Exact dimer ground states of a spin-(½, ½, 2, 2) chain with two dimers per cell

Each cell n ∈ ℤ has spins aₙ, bₙ, cₙ and dₙ of lengths ½, ½, 2 and 2 (ħ = 1), in that order. With Tₙ = aₙ + bₙ and Uₙ = cₙ + dₙ,

H = D + λV, D = Σₙ [0.5 Tₙ² + 0.5 Uₙ²], V = Σₙ [cₙ·Tₙ + aₙ₊₁·Tₙ].

Singlets on these dimers have energy 0. Bracket the range −λ₋ ≤ λ ≤ λ₊ in which no state is lower.

Bounds are rounded outwards (lower ones down, upper ones up), but values after ≈ are rounded to the nearest. Percentages come from the printed bounds.

If C is a spin, or a sum of spins, outside a dimer of total spin T, and has length at most ℓ, then −r T²/2 ≤ C·T ≤ ℓ T²/2, with r = 1 for ℓ = ½ and ℓ + 1 otherwise, the triplet being the worst case. H ≥ 0 as long as each dimer's term in D pays for its terms in λV.

For λ > 0, the terms of V, grouped by dimer, obey (cₙ + aₙ₊₁)·Tₙ ≥ −(7/2) Tₙ²/2, so λ₊ ≥ 2/7. H is also the sum of the translates of

0.5 T₁² + 0.5 U₁² + λ[c₁·T₁ + a₂·T₁],

which on a₁…a₂ first turns negative at |λ| = 0.4419 for total spin ½, 0.6824 for 3/2, 1.4962 for 5/2 and 2.7895 for 7/2 (and no sooner for any other), so λ₊ ≥ 0.441.

Any state with ⟨λV⟩ < 0 wins once |λ| > ⟨D⟩/|⟨V⟩|. Trial states that gained little or nothing are left out. As a product state that repeats every two cells, couple b₁ + d₁ (spin 5/2) with c₁ to total spin ½, pointing up, so that ⟨b₁·c₁⟩ = −7/5, ⟨c₁·d₁⟩ = −28/5, ⟨bᶻ₁⟩ = 7/30, ⟨dᶻ₁⟩ = 14/15 and ⟨cᶻ₁⟩ = −2/3; likewise b₂ + d₂ with c₂, pointing down; point a₁ up and a₂ down. Per cell this has ⟨D⟩ = 19/15 and ⟨V⟩ = −21/10, so λ₊ ≤ 38/63 ≈ 0.6032. The best state of a finite run, with singlets elsewhere, gives λ₊ ≤ 0.5539 on a₁…b₂ (total spin 1) and 0.5082 on a₁…d₂ (1). Matrix-product states of bond dimension χ give λ₊ ≤ 1.3203/2.6490 ≤ 0.4985 (χ = 8), 0.9834/2.1194 ≤ 0.464 (χ = 16) and 0.9791/2.1147 ≤ 0.463 (χ = 32). Sharing each term among its copies in a cluster, equally or optimally, gives these lower bounds on λ₊:

best cluster tried of each length | equal shares | optimized | short of 0.463 by | time
a₁…a₂ | 0.441 | 0.441 | 4.8% | 0.03 s
d₁…a₃ | 0.441 | 0.441 | 4.8% | 0.06 s
c₁…a₃ | 0.380 | 0.441 | 4.8% | 0.8 s
a₁…d₂ | 0.418 | 0.450 | 2.8% | 4 s

So 0.45 ≤ λ₊ ≤ 0.463. The lower bound comes from the row a₁…d₂, and the upper from the state with χ = 32, by separate certificates that are not printed.

For λ < 0, the terms of −V, grouped by dimer, obey −(cₙ + aₙ₊₁)·Tₙ ≥ −(5/2) Tₙ²/2, so λ₋ ≥ 2/5. H is also the sum of the translates of

0.5 T₁² + 0.5 U₁² + λ[c₁·T₁ + a₂·T₁],

which on a₁…a₂ first turns negative at |λ| = 1.1596 for total spin ½, 0.5885 for 3/2, 1.0817 for 5/2 and 1.9002 for 7/2 (and no sooner for any other), so λ₋ ≥ 0.588.

As a product state that repeats every cell, couple b₁ + c₁ (spin 5/2) with d₁ to total spin ½, pointing up, so that ⟨b₁·d₁⟩ = −7/5, ⟨c₁·d₁⟩ = −28/5, ⟨bᶻ₁⟩ = 7/30, ⟨cᶻ₁⟩ = 14/15 and ⟨dᶻ₁⟩ = −2/3; point a₁ up. Per cell this has ⟨D⟩ = 19/15 and ⟨V⟩ = 11/6, so λ₋ ≤ 38/55 ≈ 0.6909. Finite runs give λ₋ ≤ 0.6666 on a₁…b₂ (total spin 1) and 0.6293 on a₁…d₂ (1). Matrix-product states give λ₋ ≤ 1.2916/2.1565 ≤ 0.599 (χ = 8) and 1.2821/2.1430 ≤ 0.5983 (χ = 16). Clusters give these lower bounds on λ₋:

best cluster tried of each length | equal shares | optimized | short of 0.5983 by | time
a₁…a₂ | 0.5884 | 0.5884 | 1.7% | 0.04 s
d₁…a₃ | 0.5884 | 0.5884 | 1.7% | 0.08 s
c₁…a₃ | 0.513 | 0.5884 | 1.7% | 0.8 s
a₁…d₂ | 0.536 | 0.5932 | 0.85% | 4 s

So 0.5932 ≤ λ₋ ≤ 0.5983. The lower bound comes from the row a₁…d₂, and the upper from the state with χ = 16, by separate certificates that are not printed.